A ferromagnet with one antiferromagnetic bond on a graph of seven sites and ten bonds

For spins ½, Dᵢⱼ = 1/4 − Sᵢ·Sⱼ projects a pair on its singlet. Up to which K is the polarized state, of energy 0, a ground state?
  (a) H = D₁₂ + D₁₃ + D₂₃ + D₂₄ + D₃₄ + D₃₅ + D₃₆ + D₄₆ + D₄₇ − K·D₅₇
  (b) H = D₁₂ + D₁₃ + D₂₃ + D₂₄ + D₃₄ + D₃₅ + D₄₆ + D₄₇ + D₅₇ − K·D₃₆
  (c) H = 4D₁₂ + 4D₁₃ + 4D₂₃ + 4D₂₄ + 4D₃₅ + 4D₃₆ + 2D₄₆ + 3D₄₇ + 3D₅₇ − K·D₃₄
  (d) H = 2D₁₂ + 2D₁₃ + 2D₂₃ + 2D₂₄ + D₃₄ + D₃₅ + 2D₄₆ + 2D₄₇ + D₅₇ − K·D₃₆

Bounds are rounded outwards (lower ones down, upper ones up).

(a) By the octopus inequality of Caputo, Liggett and Richthammer, a star of positive couplings obeys Σᵢ JᵢDₖᵢ ≥ Σ JᵢJⱼDᵢⱼ/ΣJ, summed over the pairs of its ends, just as a star of conductances equals a mesh. Remove sites 1, 2, 6, 3 and 4 in turn:
  D₁₂ + D₁₃ ≥ (1/2)D₂₃, making (3/2)D₂₃
  (3/2)D₂₃ + D₂₄ ≥ (3/5)D₃₄, making (8/5)D₃₄
  D₃₆ + D₄₆ ≥ (1/2)D₃₄, making (21/10)D₃₄
  (21/10)D₃₄ + D₃₅ ≥ (21/31)D₄₅
  (21/31)D₄₅ + D₄₇ ≥ (21/52)D₅₇
So H ≥ (21/52 − K)D₅₇, whatever the number of flipped spins.

One flipped spin with amplitudes cᵢ has 2⟨ψ|Dᵢⱼ|ψ⟩ = (cᵢ − cⱼ)². Take the network's voltages, in reverse order: c₅ = 52, c₇ = 0,
  c₄ = (31c₇ + 21c₅)/52 = 21
  c₃ = (21c₄ + 10c₅)/31 = 31
  c₆ = (c₃ + c₄)/2 = 26
  c₂ = (3c₃ + 2c₄)/5 = 27
  c₁ = (c₂ + c₃)/2 = 29
Then 2⟨ψ|H|ψ⟩ = 2² + 2² + 4² + 6² + 10² + 21² + 5² + 5² + 21² − 52²K = 1092 − 2704K. The threshold is exactly K = 21/52 ≈ 0.4038.

Subtracting the mean of c leaves this unchanged, and makes the squared norm 6352 − 186²/7 = 9868/7. At K = 1, then, the ground-state energy is at least 21/52 − 1 = −31/52 ≥ −0.5962 and at most (1092 − 2704)/(2·(9868/7)) = −2821/4934 ≤ −0.5717. Numerically (uncertified) it is −0.577.

(b) Remove sites 1, 2, 5, 7 and 4 in turn:
  D₁₂ + D₁₃ ≥ (1/2)D₂₃, making (3/2)D₂₃
  (3/2)D₂₃ + D₂₄ ≥ (3/5)D₃₄, making (8/5)D₃₄
  D₃₅ + D₅₇ ≥ (1/2)D₃₇
  (1/2)D₃₇ + D₄₇ ≥ (1/3)D₃₄, making (29/15)D₃₄
  (29/15)D₃₄ + D₄₆ ≥ (29/44)D₃₆
So H ≥ (29/44 − K)D₃₆.

The voltages are c₃ = 44, c₆ = 0,
  c₄ = (29c₃ + 15c₆)/44 = 29
  c₇ = (2c₄ + c₃)/3 = 34
  c₅ = (c₃ + c₇)/2 = 39
  c₂ = (3c₃ + 2c₄)/5 = 38
  c₁ = (c₂ + c₃)/2 = 41
Then 2⟨ψ|H|ψ⟩ = 3² + 3² + 6² + 9² + 15² + 5² + 29² + 5² + 5² − 44²K = 1276 − 1936K. The threshold is exactly K = 29/44 ≈ 0.6591.

The squared norm becomes 8579 − 225²/7 = 9428/7. At K = 1, then, the ground-state energy is at least 29/44 − 1 = −15/44 ≥ −0.3410 and at most (1276 − 1936)/(2·(9428/7)) = −1155/4714 ≤ −0.2450. Numerically it is −0.256.

(c) Remove sites 1, 2, 5, 6 and 7 in turn:
  4D₁₂ + 4D₁₃ ≥ 2D₂₃, making 6D₂₃
  6D₂₃ + 4D₂₄ ≥ (12/5)D₃₄
  4D₃₅ + 3D₅₇ ≥ (12/7)D₃₇
  4D₃₆ + 2D₄₆ ≥ (4/3)D₃₄, making (56/15)D₃₄
  (12/7)D₃₇ + 3D₄₇ ≥ (12/11)D₃₄, making (796/165)D₃₄
So H ≥ (796/165 − K)D₃₄.

The voltages are c₃ = 165, c₄ = 0,
  c₇ = (7c₄ + 4c₃)/11 = 60
  c₆ = (2c₃ + c₄)/3 = 110
  c₅ = (4c₃ + 3c₇)/7 = 120
  c₂ = (3c₃ + 2c₄)/5 = 99
  c₁ = (c₂ + c₃)/2 = 132
Then 2⟨ψ|H|ψ⟩ = 4·33² + 4·33² + 4·66² + 4·99² + 4·45² + 4·55² + 2·110² + 3·60² + 3·60² − 165²K = 131340 − 27225K. The threshold is exactly K = 796/165 ≈ 4.8242.

The squared norm becomes 84550 − 686²/7 = 17322. At K = 5, then, the ground-state energy is at least 796/165 − 5 = −29/165 ≥ −0.1758 and at most (131340 − 136125)/(2·17322) ≤ −0.1381. Numerically it is −0.139.

(d) Remove sites 1, 2, 5, 7 and 4 in turn:
  2D₁₂ + 2D₁₃ ≥ D₂₃, making 3D₂₃
  3D₂₃ + 2D₂₄ ≥ (6/5)D₃₄, making (11/5)D₃₄
  D₃₅ + D₅₇ ≥ (1/2)D₃₇
  (1/2)D₃₇ + 2D₄₇ ≥ (2/5)D₃₄, making (13/5)D₃₄
  (13/5)D₃₄ + 2D₄₆ ≥ (26/23)D₃₆
So H ≥ (26/23 − K)D₃₆.

The voltages are c₃ = 23, c₆ = 0,
  c₄ = (13c₃ + 10c₆)/23 = 13
  c₇ = (4c₄ + c₃)/5 = 15
  c₅ = (c₃ + c₇)/2 = 19
  c₂ = (3c₃ + 2c₄)/5 = 19
  c₁ = (c₂ + c₃)/2 = 21
Then 2⟨ψ|H|ψ⟩ = 2·2² + 2·2² + 2·4² + 2·6² + 10² + 4² + 2·13² + 2·2² + 4² − 23²K = 598 − 529K. The threshold is exactly K = 26/23 ≈ 1.1304.

The squared norm becomes 2086 − 110²/7 = 2502/7. At K = 2, then, the ground-state energy is at least 26/23 − 2 = −20/23 ≥ −0.8696 and at most (598 − 1058)/(2·(2502/7)) = −805/1251 ≤ −0.6434. Numerically it is −0.683.